Casimir inequalities for the spin-1 Heisenberg diamond chain with bonds between its nodes

Each cell n ∈ ℤ has spins aₙ, bₙ and cₙ of length 1 (ħ = 1), and

H = Σₙ [aₙ·bₙ + aₙ·cₙ + bₙ·aₙ₊₁ + cₙ·aₙ₊₁ + bₙ·cₙ + aₙ·aₙ₊₁].

Bound the ground-state energy per cell, e, in exact rationals by adding angular momenta.

Bounds and percentage ranges are rounded outwards (lower ends down, upper ends up), but a fraction's decimal after ≈ is rounded to the nearest. The gap and percentages come from the printed bounds.

Averaged over n, let x = ⟨aₙ·bₙ + aₙ·cₙ + bₙ·aₙ₊₁ + cₙ·aₙ₊₁⟩/4, y = ⟨bₙ·cₙ⟩ and z = ⟨aₙ·aₙ₊₁⟩, so that e = 4x + y + z. A block here is two groups of spins, with one coupling inside each and one between them. The pairs in a group of total length A add up to [A(A + 1) − Σs(s + 1)]/2, and groups of lengths A ≥ B have a scalar product in [−B(A + 1), AB]. A block's lowest level, averaged over its images under the lattice's symmetries, is a linear inequality on the means, and a linear program combines these.

Single bonds give x ≥ −2, y ≥ −2 and z ≥ −2, so e ≥ −8 − 2 − 2 = −12.

Blocks of three spins:
- (a₁ + b₁ + c₁)² ≥ 0 puts its three pairs' sum at or above (0 − 3×2)/2, so 2x + y ≥ −3 (the last optimum had −6).
- (a₁ + b₁ + a₂)² ≥ 0 puts its three pairs' sum at or above (0 − 3×2)/2, so 2x + z ≥ −3 (was −6).
Then e = (2x + y) + (2x + z) ≥ −3 − 3 = −6. An optimal point is x = −1, y = −1, z = −1.

Blocks of four spins:
- (a₁ + b₁ + c₁ + a₂)² ≥ 0 puts its six pairs' sum at or above (0 − 4×2)/2, so 4x + y + z ≥ −4 (was −6).
Then e = (4x + y + z) ≥ −4. An optimal point is x = −1/4, y = −3/2, z = −3/2. Such blocks of five or six gain nothing in x, y and z alone.

Bring in the uncoupled p = ⟨bₙ·cₙ₊₁ + cₙ·bₙ₊₁⟩/2, q = ⟨bₙ·bₙ₊₁ + cₙ·cₙ₊₁⟩/2, r = ⟨aₙ·bₙ₊₁ + aₙ·cₙ₊₁ + bₙ·aₙ₊₂ + cₙ·aₙ₊₂⟩/4 and t = ⟨aₙ·aₙ₊₂⟩, which must cancel in the end:
- With a₁ + a₂ and b₁ + c₁ of lengths (0, 0), (0, 1), (0, 2), (1, 0), (1, 1), (1, 2), (2, 0), (2, 1) or (2, 2), 2 (a₁ + a₂)·(b₁ + c₁) + a₁·a₂ + 3 b₁·c₁ is at least −8, −5, 1, −7, −8, −4, −5, −8 or −8, so 8x + 3y + z ≥ −8.
- With a₁ + b₁ + c₁ + b₂ + c₂ of length 0, 1, 2, 3, 4 or 5, 3 a₂·(a₁ + b₁ + c₁ + b₂ + c₂) + a₁·b₁ + a₁·c₁ + a₁·b₂ + a₁·c₂ + b₁·c₁ + b₁·b₂ + b₁·c₂ + c₁·b₂ + c₁·c₂ + b₂·c₂ is at least −5, −10, −11, −11, −10 or −8, so 14x + 2y + 3z + 2p + 2q + 2r ≥ −11.
- With a₁ + b₁ + c₁ + b₂ + a₃ of length 0, 1, 2, 3, 4 or 5, 3 a₂·(a₁ + b₁ + c₁ + b₂ + a₃) + a₁·b₁ + a₁·c₁ + a₁·b₂ + a₁·a₃ + b₁·c₁ + b₁·b₂ + b₁·a₃ + c₁·b₂ + c₁·a₃ + b₂·a₃ is at least −5, −10, −11, −11, −10 or −8, so 12x + y + 6z + p + q + 3r + t ≥ −11.
- Of the 16 choices of length for a₁ + b₁ + c₁ and b₂ + c₂ + a₃, −2 (a₁ + b₁ + c₁)·(b₂ + c₂ + a₃) + a₁·b₁ + a₁·c₁ + b₁·c₁ + 2 (b₂·c₂ + b₂·a₃ + c₂·a₃) is least at (0, 0), (3, 2) and (3, 3), the first giving 0 − 3 − 6 = −9, so 6x + 3y − 4p − 4q − 8r − 2t ≥ −9.
Then e = (4/19)(8x + 3y + z) + (1/19)(14x + 2y + 3z + 2p + 2q + 2r) + (2/19)(12x + y + 6z + p + q + 3r + t) + (1/19)(6x + 3y − 4p − 4q − 8r − 2t) ≥ −32/19 − 11/19 − 22/19 − 9/19 = −74/19 ≈ −3.8947. An optimal point is x = −11/19, y = −17/19, z = −13/19, p = 55/76, q = −25/38, r = 31/76, t = −13/38.

All two-group blocks of up to six among seven consecutive spins (ordered a₁, b₁, c₁, a₂, …), with 9 unknowns, stay at −74/19. The uncoupled p, q, r and t were picked with hindsight, by trying subsets of the means in this program's certificate.

From above, take products of blocks in which two groups at full length are coupled to their least total spin. The projection theorem gives the moments, and a bond between blocks has their product. Periods of 1, 2 and 3 cells were searched.
- Single spins, repeated every cell: point a₁ up and b₁, c₁ down. Then x = −1, y = 1 and z = 1, so e ≤ −2.
- Pairs, repeated every two cells: couple b₁ with c₁ to a singlet, so that ⟨b₁·c₁⟩ = −2; likewise b₂ with c₂; point a₁ up and a₂ down. Then x = 0, y = −2 and z = −1, so e ≤ −3.
- Up to four spins, repeated every two cells: couple c₁ + a₃ (spin 2) with a₂ + b₃ (spin 2) to a singlet, so that, for example, ⟨c₁·a₂⟩ = −3/2; couple b₂ with c₂ to a singlet, so that ⟨b₂·c₂⟩ = −2. Then x = (−2×3/2 + 6×0)/8 = −3/8, y = (0 − 2)/2 = −1 and z = (0 − 3/2)/2 = −3/4, so e ≤ −13/4 = −3.25.

Numerically, locally translation-invariant density matrices on 7 spins certify e ≥ −3.50001 (0.6 s for the best cluster tried), and a matrix-product state of bond dimension 32 certifies e ≤ −3.401 (2 s). The gap between the rational bounds −74/19 and −13/4 is 0.645, about 19% of |e| ≈ 3.401. By the numerical bounds, the rational lower bound's own error is 61 to 77% of that gap.

The matrix-product state has x = 0.000, y = −2.000, z = −1.401, p = 0.000, q = 0.000, r = 0.000 and t = 0.749 (uncertified). Its excess over −74/19 is the sum of each inequality's slack times its multiplier:

inequality | slack | multiplier | product
8x + 3y + z ≥ −8 | 0.599 | 4/19 | 0.126
14x + 2y + 3z + 2p + 2q + 2r ≥ −11 | 2.797 | 1/19 | 0.147
12x + y + 6z + p + q + 3r + t ≥ −11 | 1.343 | 2/19 | 0.141
6x + 3y − 4p − 4q − 8r − 2t ≥ −9 | 1.502 | 1/19 | 0.079

These products, from the rounded means, add up to 0.493.

With coupling J on the z bonds, e = 4x + y + Jz. Keep to coupled pairs. Other blocks then matter too:
- a₂·(b₁ + c₁ + b₂ + c₂) ≥ −1×(4 + 1), so x ≥ −5/4.
- a₁·a₂ ≤ 1×1, so z ≤ 1.
- a₂·(a₁ + a₃) ≥ −1×(2 + 1), so z ≥ −3/2.

J | optimal x, y, z | e ≥
0 to 1/3 | −5/4, 1/3, 1 | −14/3 + J
1/3 to 1 | −5/4, 1/2, 1/2 | −9/2 + (1/2)J
1 to 4 | −1/4, −3/2, −3/2 | −5/2 − (3/2)J